Sums of squares for the frustrated Ising chain in a tilted field

Each site n ∈ ℤ has a spin ½, with Pauli matrices Xₙ, Yₙ, Zₙ, and

H = Σₙ [XₙXₙ₊₁ + 0.5 XₙXₙ₊₂ − 2 Zₙ − Xₙ].

Bound the ground-state energy per site, e, by writing H as a constant plus squares.

Bounds are rounded outwards (lower ones down, upper ones up), but values after ≈ are rounded to the nearest. Gaps come from the printed numbers.

Term by term, e ≥ −4.5. Anticommuting terms do better: (X₁X₂ − 2Z₁)² = 5, which leaves −X₁ and 0.5X₁X₃, so e ≥ −√5 − 1 − 0.5 ≥ −3.737.

A square A†A has a nonnegative mean, and a Pauli string's lies in [−1, 1]. Write ≃ for equality once summed over translates.
A = 10 − 3X₁ − 9Z₁ + 4X₁X₂ + 2X₁X₃ has A†A = 210 − 60X₁ − 180Z₁ − 24X₂ − 12X₃ + 80X₁X₂ + 16X₂X₃ + 40X₁X₃ ≃ 210 − 96X₁ − 180Z₁ + 96X₁X₂ + 40X₁X₃.
The summand of H is then ≃ (1/96) A†A − 35/16 − (1/8) Z₁ + (1/12) X₁X₃, so e ≥ −35/16 − 1/8 − 1/12 = −115/48 ≈ −2.3958.

A better choice:
B = 9 − 3X₃ − 8Z₃ + 2X₂X₃ + 2X₃X₄ + X₁X₃ + X₃X₅ has B†B = 164 − 6X₁ − 12X₂ − 54X₃ − 144Z₃ − 12X₄ − 6X₅ + 4X₁X₂ + 36X₂X₃ + 36X₃X₄ + 4X₄X₅ + 18X₁X₃ + 8X₂X₄ + 18X₃X₅ + 4X₁X₄ + 4X₂X₅ + 2X₁X₅ ≃ 164 − 90X₁ − 144Z₁ + 80X₁X₂ + 44X₁X₃ + 8X₁X₄ + 2X₁X₅.
C = 2 − 2X₁ − 10X₂ − 9iY₂ − 2X₃ − X₄ + X₅ has C†C = 195 − 8X₁ − 40X₂ − 180Z₂ − 8X₃ − 4X₄ + 4X₅ + 40X₁X₂ + 40X₂X₃ + 4X₃X₄ − 2X₄X₅ + 8X₁X₃ + 20X₂X₄ − 4X₃X₅ + 4X₁X₄ − 20X₂X₅ − 4X₁X₅ ≃ 195 − 56X₁ − 180Z₁ + 82X₁X₂ + 24X₁X₃ − 16X₁X₄ − 4X₁X₅.
The summand of H is then ≃ 0.00897 B†B + 0.00345 C†C − 2.14383 + 0.0005 X₁ − 0.08732 Z₁ − 0.0005 X₁X₂ + 0.02252 X₁X₃ − 0.01656 X₁X₄ − 0.00414 X₁X₅, so e ≥ −2.27537, after subtracting the sizes of the leftover strings.

Matrix-product states of bond dimension χ give e ≤ −2.2049 (χ = 2), −2.210733 (χ = 4) and −2.210737 (χ = 8 to 32). From its unrounded means, the best has ⟨B†B⟩ = 0.933 and ⟨C†C⟩ = 2.55. With their weights these contribute 0.0084 + 0.0088 = 0.0172 to its excess of about 0.0646 over −2.27537, and the leftover strings the rest. The best product state found has −2.099598, which puts the correlation energy at about 0.111139. Gaps to −2.210737 below are fractions of that.

A semidefinite program finds the best squares built from all strings, of limited length, in a window of sites, with leftover terms of H bounded by their size:

most factors | most sites spanned | window | strings | e ≥ | gap | time
1 | 1 | 4 | 13 | −2.225 | 13% | 0.01 s
1 | 1 | 12 | 37 | −2.21621 | 4.9% | 0.02 s
2 | 2 | 4 | 40 | −2.2193 | 7.7% | 0.02 s
2 | 2 | 10 | 112 | −2.21117 | 0.39% | 0.3 s
2 | 3 | 6 | 100 | −2.21261 | 1.7% | 0.2 s
3 | 3 | 4 | 112 | −2.2185 | 7.0% | 0.1 s
3 | 3 | 6 | 208 | −2.21261 | 1.7% | 2 s
2 | 3 | 10 | 184 | −2.210818 | 0.073% | 2 s

So −2.210818 ≤ e ≤ −2.210737. The lower bound comes from the row (2, 3, 10), by a separate certificate that is not printed. The row (2, 2, 10) falls from −2.21117 to −2.2174 when the squares may not use Yₙ anywhere, −2.2166 without Xₙ, −2.21142 without the identity, −2.21127 without ZₙYₙ₊₁, −2.21127 without YₙZₙ₊₁, −2.21124 without YₙYₙ₊₁, −2.21124 without Zₙ and −2.21122 without ZₙXₙ₊₁. Other strings, which it uses no more than these, were not tested.

uncertified mean | best row's optimum | trial state
XₙXₙ₊₁ | −0.135 | −0.135
XₙXₙ₊₂ | −0.035 | −0.034
Zₙ | 0.939 | 0.940
Xₙ | 0.179 | 0.179
XₙXₙ₊₃ | 0.080 | 0.079
XₙXₙ₊₄ | 0.031 | 0.028